Counting the bound states of the well e^(−r) + e^(−3r)

In the continuum in three dimensions, H = −∇² + V(r) (ħ = 1, mass ½), with V(r) = −120(e^(−r) + e^(−3r)). For E = 0, −10 and −40, limit the number N(ℓ) of levels below E with angular momentum ℓ, and the total Σ(2ℓ + 1)N(ℓ).

Limits and their constants are rounded outwards to the digits shown (lower ones down, upper ones up), before being turned into whole counts. The tables' limits and the percentages come from the printed numbers.

In t = ln r, N(ℓ) counts the levels of −d²/dt² − q below −λ², where λ = ℓ + ½ and q = r²(E − V). At E = 0, q = 120r²(1 + e^(−2r))e^(−r), which peaks at r ≈ 1.9. As q ≤ 66.25 ≤ 8.5², only ℓ ≤ 7 can count (Hardy). Each nodal interval needs its own share of ∫q₊^p dt, where q₊ = max(q, 0) (Bargmann for p = 1, otherwise Glaser–Martin–Grosse–Thirring):
∫q₊ dt = 400/3 ≈ 133.33, times 1/2, gives N ≤ 66.67/λ
∫q₊² dt = 18425/3 ≈ 6141.7, times 3/16, gives N ≤ 1152/λ³
∫q₊⁴ dt ≈ 1.8854×10⁷, times 945/8192, gives N ≤ 2175000/λ⁷
∫√q₊ dt ≈ 23.868, times 2/π, gives N ≤ 15.20, as V is monotonic (Calogero–Cohn)
Solvable wells in t, with y ∝ r^b, give both limits. Morse's c + A(2y − y²) has ⌈(√A − √(λ² − c))/|b| − ½⌉ levels. Pöschl and Teller's c + Ay/(1 + y)² has ⌈(√(A + b²/4) − 2√(λ² − c))/b − ½⌉ levels. A negative count means none. Interval arithmetic proves:
(a) Aimed at ℓ = 5, y = √(r/1.9) allows q ≥ −116.46 + 180(2y − y²), so N ≥ ⌈26.332 − 2√(λ² + 116.46)⌉.
(b) Aimed at ℓ = 0, y = r/2.3 allows q ≥ −4.22 + 64(2y − y²), so N ≥ ⌈7.500 − √(λ² + 4.22)⌉.
(c) Aimed at ℓ = 5, y = (r/1.8)² allows q ≤ 10.01 + 232y/(1 + y)², so N ≤ ⌈7.133 − √(λ² − 10.01)⌉ for λ² > 10.01.
(d) Aimed at ℓ = 0, y = (r/1.4)² allows q ≤ 0.09 + 380y/(1 + y)², so N ≤ ⌈9.260 − √(λ² − 0.09)⌉.
The table has the three integral limits that depend on λ, which are to be rounded down, and the lettered ones, which are to be rounded up. Then come the range that all the limits prove, Calogero and Cohn's included, and the true N from a validated node count.
ℓ | p=1 | p=2 | p=4 | (a) | (b) | (c) | (d) | proved | N
0 | 133.4 | 9220 | 279000000 | 4.72 | 5.38 | none | 8.86 | 6–9 | 7
1 | 44.5 | 342 | 128000 | 4.54 | 4.95 | none | 7.80 | 5–8 | 7
2 | 26.7 | 73.8 | 3570 | 4.17 | 4.26 | none | 6.78 | 5–7 | 6
3 | 19.1 | 26.9 | 339 | 3.64 | 3.44 | 5.64 | 5.78 | 4–6 | 5
4 | 14.9 | 12.7 | 58.3 | 2.94 | 2.55 | 3.94 | 4.78 | 3–4 | 4
5 | 12.2 | 6.93 | 14.3 | 2.10 | 1.62 | 2.64 | 3.77 | 3 | 3
6 | 10.3 | 4.20 | 4.44 | 1.13 | 0.68 | 1.46 | 2.77 | 2 | 2
7 | 8.89 | 2.74 | 1.63 | 0.04 | −0.28 | 0.34 | 1.77 | 1 | 1
The total, 203, is bracketed by 6 + 15 + 25 + 28 + 27 + 33 + 26 + 15 = 175 and 9 + 24 + 35 + 42 + 36 + 33 + 26 + 15 = 220. For ℓ ≤ 7, Bargmann alone allows 1036, and all the integrals 481. Numerically, as λ rises from ½, N drops at λ ≈ 1.584, 2.741, 3.814, 4.831, 5.808, 6.757 and 7.687. These have Σλ ≈ 33.222 and Σλ³ ≈ 1151.4, which are 50% and 99.9% of their Lieb–Thirring limits, 66.67 and 1152.

At E = −10, q = 10r²(−1 + 12e^(−r) + 12e^(−3r)), which peaks at r ≈ 1.3 and vanishes at 2.49. As q ≤ 42.52 ≤ 7.5², only ℓ ≤ 6 can count. The integrals are about 67.546, 2021.9, 2586300 and 14.993, so N ≤ 33.78/λ, 379.2/λ³, 298400/λ⁷ and 9.55.
(a) Aimed at ℓ = 4, y = r/1.3 allows q ≥ −11.57 + 53(2y − y²), so N ≥ ⌈6.780 − √(λ² + 11.57)⌉.
(b) Aimed at ℓ = 0, y = (r/1.3)^(5/4) allows q ≥ −1.94 + 44(2y − y²), so N ≥ ⌈4.806 − 4√(λ² + 1.94)/5⌉.
(c) Aimed at ℓ = 4, y = (r/1.1)³ allows q ≤ 10.42 + 156y/(1 + y)², so N ≤ ⌈3.694 − 2√(λ² − 10.42)/3⌉ for λ² > 10.42.
(d) Aimed at ℓ = 0, y = r² allows q ≤ 0.04 + 196y/(1 + y)², so N ≤ ⌈6.518 − √(λ² − 0.04)⌉.
ℓ | p=1 | p=2 | p=4 | (a) | (b) | (c) | (d) | proved | N
0 | 67.6 | 3040 | 38200000 | 3.34 | 3.62 | none | 6.06 | 4–7 | 5
1 | 22.6 | 113 | 17500 | 3.06 | 3.16 | none | 5.04 | 4–6 | 4
2 | 13.6 | 24.3 | 489 | 2.55 | 2.51 | none | 4.03 | 3–5 | 3
3 | 9.66 | 8.85 | 46.4 | 1.89 | 1.79 | 2.80 | 3.03 | 2–3 | 3
4 | 7.51 | 4.17 | 7.99 | 1.13 | 1.03 | 1.61 | 2.03 | 2 | 2
5 | 6.15 | 2.28 | 1.97 | 0.31 | 0.26 | 0.73 | 1.03 | 1 | 1
6 | 5.20 | 1.39 | 0.61 | −0.56 | −0.52 | −0.06 | 0.03 | 0 | 0
The total, 82, is bracketed by 4 + 12 + 15 + 14 + 18 + 11 = 74 and 7 + 18 + 25 + 21 + 18 + 11 = 100.

At E = −40, q = 40r²(−1 + 3e^(−r) + 3e^(−3r)), which peaks at r ≈ 0.68 and vanishes at 1.19. As q ≤ 16.84 ≤ 4.5², only ℓ ≤ 3 can count. The integrals are about 23.347, 272.77, 54268 and 8.4208, so N ≤ 11.68/λ, 51.15/λ³, 6261/λ⁷ and 5.37.
(a) Aimed at ℓ = 2, y = (r/0.68)^(5/4) allows q ≥ −2.44 + 19(2y − y²), so N ≥ ⌈2.987 − 4√(λ² + 2.44)/5⌉.
(b) Aimed at ℓ = 0, y = (r/0.68)^(3/2) allows q ≥ −0.3 + 17(2y − y²), so N ≥ ⌈2.248 − 2√(λ² + 0.3)/3⌉.
(c) Aimed at ℓ = 2, y = (r/0.61)³ allows q ≤ 3.28 + 60y/(1 + y)², so N ≤ ⌈2.130 − 2√(λ² − 3.28)/3⌉ for λ² > 3.28.
(d) Aimed at ℓ = 0, y = (r/0.49)^(5/2) allows q ≤ 0.17 + 92y/(1 + y)², so N ≤ ⌈3.370 − 4√(λ² − 0.17)/5⌉.
ℓ | p=1 | p=2 | p=4 | (a) | (b) | (c) | (d) | proved | N
0 | 23.4 | 410 | 802000 | 1.67 | 1.75 | none | 3.15 | 2–4 | 2
1 | 7.79 | 15.2 | 367 | 1.25 | 1.18 | none | 2.22 | 2–3 | 2
2 | 4.68 | 3.28 | 10.3 | 0.62 | 0.54 | 0.99 | 1.40 | 1 | 1
3 | 3.34 | 1.20 | 0.98 | −0.08 | −0.12 | 0.14 | 0.59 | 0 | 0
The total, 13, is bracketed by 2 + 6 + 5 = 13 and 4 + 9 + 5 = 18.